Gap between bands −2 and −1 in the continuum model of graphene twisted by 0.9°, with a sublattice mass

Write wave vectors in the basis of two unit moiré reciprocal vectors, the second 60° anticlockwise of the first, so that G has integer entries and K = (1/3, 1/3). In one valley and in meV, layer 1 has 270 σ·p + 15 σz with p = k + G + K, and layer 2 has 270 σ·p + 30 σz with p = k + G − K. Tunnelling from 2 to 1 is T = Σ (40 + 120 σ·n) exp(iq·r), over q = (−1/3, −1/3), (2/3, −1/3), (−1/3, 2/3), where n is q's direction turned anticlockwise by 90°. Number the bands in order as …, −1, 1, …, continuing from the bare cones. Bound Δ = min E₋₁(k) − max E₋₂(k).

Bounds, including those on ‖W‖ and |k| below, are rounded outwards (lower ones down, upper ones up). Percentages and bounds on Δ come from the printed numbers.

T is 40 times one sum of three phases on its diagonal, and 120 times two others off it, and the three sums' squared sizes add up to 9. So W, which is all of H but the kinetic term, has ‖W‖ ≤ 3√(40² + 120²) + 30 ≤ 410.

H has no lowest level, so a truncated matrix A gives no bound by itself. In the window |E| < 120, and for |k| ≤ 0.578, an omitted wave keeps a margin d = 270(|G ± K| − 0.578) − 410 − 120. If every d is positive, the omitted block of H − E has an inverse between ±1/d, even while W is being switched on. So by the Schur complement, with N states kept, bands −2 and −1 lie between levels N/2 − 1 and N/2 of A − R and the same levels of A + R, where R = Σ W|p⟩⟨p|W/d over the omitted states. A bound counts only if it falls inside the window. Where a coarse search puts the edges:

states | least d | E₋₂ at (1/12, −1/12), in A | certified | E₋₁ at Γ, in A | certified
24 | 270(√(7/3) − 0.578) − 530 ≈ −274 | −56.40 | no bound | −38.73 | no bound
48 | 270(√(13/3) − 0.578) − 530 ≈ −124 | −54.59 | no bound | −37.97 | no bound
108 | 270(√(25/3) − 0.578) − 530 ≈ 93 | −54.770 | [−54.814, −54.717] | −37.49 | [−37.56, −37.43]
168 | 270(√(37/3) − 0.578) − 530 ≈ 262 | −54.770 | [−54.771, −54.769] | −37.492 | [−37.493, −37.491]

In A, E₋₂ is too low with 24 states and too high with 48 states, and E₋₁ is too low with 24 or 48 states. Threefold rotations leave 1/3 of the zone, a polygon with corners Γ = (0, 0), M′ = (1/2, −1/2), M = (0, 1/2), K′ = (2/3, −1/3) and K = (1/3, 1/3).

k | bare cones | E₋₂ | E₋₁
Γ | −156, −156 | [−55.8, −55.7] | [−37.5, −37.4]
M′ | −78, −78 | [−95.0, −94.9] | [−19.9, −19.8]
K | −156, 0 | [−96.5, −96.3] | [−16.1, −15.9]
K′ | −156, 0 | [−97.3, −97.1] | [−17.5, −17.4]

A is affine in k. On a triangle, the top Ritz value of A + R in the centre's states up to band −2 is convex, and so greatest at a corner. Six triangles give E₋₂ ≤ −35.3:

corners | top Ritz value there
Γ, M, (1/6, 1/6) | −35.4, −81.2, −68.4
Γ, (1/3, −1/6), K | −38.8, −62.9, −82.7
Γ, M′, (1/3, −1/6) | −35.3, −81.4, −68.0
(1/6, 1/6), M, K | −66.7, −88.7, −92.9
(1/3, −1/6), M′, K′ | −66.4, −88.9, −93.8
(1/3, −1/6), K′, K | −67.9, −87.0, −75.2

For E₋₁, add to A − R a large multiple of the projector on the centre's states up to band −2. By its rank, the least eigenvalue is still at most the level that bounds E₋₁. That is concave, and so least at a corner. Six triangles give E₋₁ ≥ −51.3:

corners | least eigenvalue there
Γ, M, (1/6, 1/6) | −49.9, −31.7, −25.3
Γ, (1/3, −1/6), K | −51.3, −30.1, −37.0
Γ, M′, (1/3, −1/6) | −49.8, −31.3, −26.2
(1/6, 1/6), M, K | −26.7, −26.9, −20.0
(1/3, −1/6), M′, K′ | −27.3, −26.9, −21.5
(1/3, −1/6), K′, K | −27.1, −30.0, −39.1

Conversely, E₋₂ ≥ −54.771 at (1/12, −1/12) and E₋₁ ≤ −37.491 at Γ, so Δ ≤ 17.280. The slack is the distance to that, as a share of its size. Now bisect the worst cell repeatedly, each half keeping its parent's bound if that is better.

triangles | max E₋₂ ≤ | min E₋₁ ≥ | Δ ≥ | slack | time
6 + 6 | −35.3 | −51.3 | −16.0 | 193% | 0.5 s
24 + 24 | −54.0 | −38.8 | 15.2 | 12% | 2.7 s
100 + 100 | −54.752 | −37.493 | 17.259 | 0.12% | 12 s

So 17.259 ≤ Δ ≤ 17.280 meV. Discarding the cells whose bounds rule them out puts the maximum within 0.055 of (0, 3/32) and the minimum within 0.0023 of Γ, up to symmetry, so the gap is indirect.